The anatomy of a DQG certificate for the vinylidene radical anion (H₂CC⁻) with C–H at 1.6 Å, (11e, 10o)

The model geometry is planar C2v, with these bond lengths in Å: C1–C2 1.34; C1–H1, C1–H2 1.12. Angle: H1–C1–H2 111°. From there C1–H1 and C1–H2 are set to 1.6 Å, the pieces moving rigidly. H is the Coulomb Hamiltonian of 11 electrons in the 10 natural orbitals of a ²B₂ CASSCF/cc-pVDZ solution, with 2 inner orbitals (2 a₁) kept full. This finite model is defined by its integrals in double precision, and its lower bounds say nothing about the continuum.

Orbitals (C2v labels; main atomic weights):
1 (a₁): σ(C1–C2); C2 2s 71%, C1 2s 15%
2 (a₁): σ(C1–C2); C2 2p 59%, C1 2s 30%
3 (b₁): π(C1–C2); C1 2p 59%, C2 2p 40%
4 (a₁): σ(C–H); H 1s 46%, C1 2p 37%
5 (b₂): σ(C–H); H 1s 49%, C1 2p 42%
6 (b₂): mixed; C2 2p 63%, H 1s 30%
7 (a₁): σ*(C–H); H 1s 52%, C1 2s 24%
8 (b₁): π*(C1–C2); C2 2p 58%, C1 2p 41%
9 (b₂): σ*(C–H); C1 2p 52%, C2 2p 27%
10 (a₁): σ*(C1–C2); C2 2p 32%, C1 2p 29%, C2 2s 20%

The determinant Φ with occupations |2222210000⟩ and unpaired spins up lies at −76.6119 hartree. E is H's lowest doublet eigenvalue, in millihartree (mEh) from there, and −E will be called the correlation energy. Which spin and symmetry blocks of the D, Q and G conditions carry the lower bound, and which squares hold its slack?

Energy bounds are rounded outwards (lower ones down, upper ones up). The gaps and percentages that follow come from the printed numbers, except the channels' shares in Φ and Ψ, which are rounded to add up to 100%.

⟨H⟩ is linear in the one- and two-electron density matrices (the moments), so its minimum under conditions that every state obeys is a lower bound, here certified in interval arithmetic. The minimizing moments are called the optimum. With annihilators a, occupations n = a†a and their total N, ⟨B†B⟩ ≥ 0 for any linear combination B of monomials aa (D), a†a† (Q) or a†a (G). For aaa (T1) or a†aa (T2), the three-electron terms cancel in ⟨B†B + BB†⟩ ≥ 0. T2′ is ⟨B†B + CC†⟩ ≥ 0, where C is of type a†aa and B adds single annihilators to it. The moments are averaged over the doublet (Φ's and Ψ's below, too), and obey the sum rules ⟨S²⟩ = 3/4 and ⟨X(N − 11)⟩ = 0 for X = 1 or a†a. So the 11 electrons form 35/2 singlet and 75/2 triplet pairs, and the 9 holes 12 and 24. The singlet operators are P(p,q) = (a_p↑a_q↓ + a_q↑a_p↓)/√2, P(p,p) = a_p↑a_p↓ and C(p,q) = (a†_p↑a_q↑ + a†_p↓a_q↓)/√2, and the triplets are represented by R(p,q) = a_p↑a_q↑ and M(p,q) = a†_p↑a_q↓. Each condition thus splits into a singlet and a triplet channel, which are matrices with a row for each operator.

Full CI (7,028 ²B₂ functions) gives a state Ψ with the leading weights |2222210000⟩ 0.851, |2202210200⟩ 0.018, |2220212000⟩ 0.013, |2221111010⟩ 0.013, |2221211000⟩ 0.011, |2221121000⟩ 0.0094 and occupations 1.988, 1.972, 1.926, 1.921, 1.920, 0.999, 0.116, 0.079, 0.059, 0.021. Another doublet lies only about 99 mEh higher, so an optimum may resemble a mixture of states more than Ψ. Ψ proves E ≤ −160.49 and is numerically exact, so a lower bound's gap to that is its own slack. DQG gives E ≥ −216.0 in 1.2 s, a gap of 55.51 mEh, or 35% of the correlation energy.

The multipliers found write H − L = Σ w B†B, with L the bound and w ≥ 0 in mEh, up to the sum rules and the spin average. So in Φ the squares add up to −L = 216 mEh. These are the largest, with the leading terms of each normalized B (all such details are uncertified).
block | terms of B that annihilate Φ | its other terms | w | ⟨B†B⟩ in Φ | product
G singlet A₁ | 0.40 C(3,8) + 0.39 C(2,10) − 0.29 C(1,10) + … | 0.19 C(1,1) − 0.19 C(4,4) + 0.17 C(8,3) − 0.15 C(5,5) − 0.14 C(9,6) + … | 1304 | 0.062 | 80.8
G singlet A₁ | 0.44 C(4,7) + 0.37 C(10,10) − 0.33 C(5,9) + … | −0.17 C(5,5) − 0.16 C(4,4) + 0.16 C(1,1) + 0.14 C(2,2) + 0.12 C(7,4) + … | 765 | 0.036 | 27.5
Q singlet A₁ | 0.70 P†(1,1) + 0.54 P†(1,2) + 0.30 P†(2,2) + … | 0.11 P†(8,8) − 0.10 P†(6,9) + 0.05 P†(9,9) + 0.04 P†(10,10) + 0.03 P†(7,10) + … | 441 | 0.023 | 10.1
G singlet B₂ | 0.44 C(7,9) + 0.43 C(5,7) − 0.31 C(4,5) + … | 0.10 C(7,6) − 0.09 C(6,4) + 0.07 C(7,5) + 0.04 C(6,1) − 0.04 C(9,2) + … | 516 | 0.019 | 9.80
That is 59% of the sum.

In Ψ they add up to the gap, and the bound would be exact if every B annihilated Ψ. These are the largest there.
block | terms of B that annihilate Φ | its other terms | w | ⟨B†B⟩ in Ψ | product
G singlet A₁ | 0.40 C(3,8) + 0.39 C(2,10) − 0.29 C(1,10) + … | 0.19 C(1,1) − 0.19 C(4,4) + 0.17 C(8,3) − 0.15 C(5,5) − 0.14 C(9,6) + … | 1304 | 0.0039 | 5.09
G singlet A₁ | 0.44 C(4,7) + 0.37 C(10,10) − 0.33 C(5,9) + … | −0.17 C(5,5) − 0.16 C(4,4) + 0.16 C(1,1) + 0.14 C(2,2) + 0.12 C(7,4) + … | 765 | 0.0038 | 2.91
G singlet B₂ | 0.44 C(7,9) + 0.43 C(5,7) − 0.31 C(4,5) + … | 0.10 C(7,6) − 0.09 C(6,4) + 0.07 C(7,5) + 0.04 C(6,1) − 0.04 C(9,2) + … | 516 | 0.0046 | 2.37
G singlet B₂ | 0.49 C(9,10) + 0.43 C(1,6) + 0.36 C(4,9) + … | 0.07 C(6,1) − 0.06 C(9,2) − 0.06 C(7,6) − 0.05 C(7,5) − 0.04 C(10,6) + … | 315 | 0.0066 | 2.08
That is 22% of the sum.

Each channel's share of those two sums, over all its squares before rounding, and the bound without it:
channel | rows | in Φ | in Ψ | E ≥ without it | factor on the gap
D singlet | 55 | 7% | 8% | −222.2 | ×1.11
D triplet | 45 | < 1% | 3% | −216.9 | ×1.02
Q singlet | 55 | 15% | 14% | −242.1 | ×1.47
Q triplet | 45 | < 1% | 6% | −218.3 | ×1.04
G singlet | 100 | 65% | 48% | −1513 | ×24.4
G triplet | 100 | 13% | 21% | −235.2 | ×1.35

Without the G singlet, the optimum violates G, for example on orbitals 3 [π(C1–C2)], 6 [mixed], 8 [π*(C1–C2)] and 9 [σ*(C–H)]. Take B₁ = a†₉↑a₆↑, B₂ = a†₃↑a₈↑ and B₃ = a†₃↓a₈↓.
rounded mean of | Ψ | optimum
B₁†B₁ = n₆↑(1−n₉↑) = n₆↑ − n₆↑n₉↑ | 0.488 | 0.469
B₂†B₂ = (1−n₃↑)n₈↑ = n₈↑ − n₃↑n₈↑ | 0.033 | 0.172
B₃†B₃ = (1−n₃↓)n₈↓ = n₈↓ − n₃↓n₈↓ | 0.033 | 0.172
B₁†B₂ = a†₆↑a₉↑a†₃↑a₈↑ = a†₃↑a†₆↑a₉↑a₈↑ | 0.023 | 0.326
B₁†B₃ = a†₆↑a₉↑a†₃↓a₈↓ = a†₃↓a†₆↑a₉↑a₈↓ | 0.030 | 0.304
B₂†B₃ = a†₈↑a₃↑a†₃↓a₈↓ = −a†₃↓a†₈↑a₈↓a₃↑ | 0.008 | −0.054
For B = B₁ − B₂ − B₃, the last column gives ⟨B†B⟩ = 0.469 + 0.172 + 0.172 − 2×0.326 − 2×0.304 − 2×0.054 = −0.555, against 0.464 in Ψ.

Without the Q singlet, the optimum violates Q, for example on orbital 6 [mixed]. For B = a†₆↑a†₆↓, B†B = (1−n₆↑)(1−n₆↓) = 1 − n₆↑ − n₆↓ + n₆↑n₆↓ has the mean 0.018 in Ψ, but −0.034 in that optimum.

Without the G triplet, the optimum violates G, for example on orbital 8 [π*(C1–C2)]. For B = a†₈↑a₈↓, B†B = (1−n₈↑)n₈↓ = n₈↓ − n₈↑n₈↓ has the mean 0.016 in Ψ, but −0.005 in that optimum.

Without the D singlet, the optimum violates D, for example on orbitals 6 [mixed] and 7 [σ*(C–H)]. Take B₁ = a₆↓a₆↑ and B₂ = a₇↓a₇↑.
rounded mean of | Ψ | optimum
B₁†B₁ = n₆↑n₆↓ | 0.017 | 0.055
B₂†B₂ = n₇↑n₇↓ | 0.033 | 0.019
B₁†B₂ = a†₆↑a†₆↓a₇↓a₇↑ | −0.002 | −0.056
In the last column the cross term's size exceeds the Cauchy–Schwarz limit √(0.055×0.019) = 0.032. For B = B₁ + B₂, ⟨B†B⟩ = 0.055 + 0.019 − 2×0.056 = −0.038, against 0.046 in Ψ.

Without the Q triplet, the optimum violates Q, for example on orbitals 4, 5 [σ(C–H)], 6 [mixed] and 7 [σ*(C–H)]. Take B₁ = a†₅↑a†₆↑ and B₂ = a†₄↑a†₇↑.
rounded mean of | Ψ | optimum
B₁†B₁ = (1−n₅↑)(1−n₆↑) = 1 − n₅↑ − n₆↑ + n₅↑n₆↑ | 0.0170 | 0.0122
B₂†B₂ = (1−n₄↑)(1−n₇↑) = 1 − n₄↑ − n₇↑ + n₄↑n₇↑ | 0.0127 | −0.0007
B₁†B₂ = a₆↑a₅↑a†₄↑a†₇↑ = a†₄↑a†₇↑a₆↑a₅↑ | 0.0072 | 0.0054
The last column's −0.0007 for B₂ is already impossible, and the cross term makes it worse. For B = B₁ − 2B₂, ⟨B†B⟩ = 0.0122 − 4×0.0007 − 4×0.0054 = −0.0122, against 0.0390 in Ψ.

Dropping a single symmetry block of G gives these lower bounds, and factors on the gap.
symmetry | rows | singlet | triplet
A₁ | 38 | −1481 (×23.8) | −232.0 (×1.29)
A₂ | 12 | −218.9 (×1.05) | −216.1 (×1.00)
B₁ | 20 | −225.5 (×1.17) | −217.0 (×1.02)
B₂ | 30 | −244.2 (×1.51) | −218.6 (×1.05)

Adding three-index channels to DQG, one at a time:
added | rows | E ≥ | gap closed | seconds
T1 doublet | 330 | −189.6 | 48% | 2.3
T1 quartet | 120 | −209.4 | 12% | 1.4
T2′ doublet | 1010 | −164.00 | 94% | 15
T2′ quartet | 450 | −195.2 | 37% | 2.8
all four | 1910 | −163.87 | 94% | 21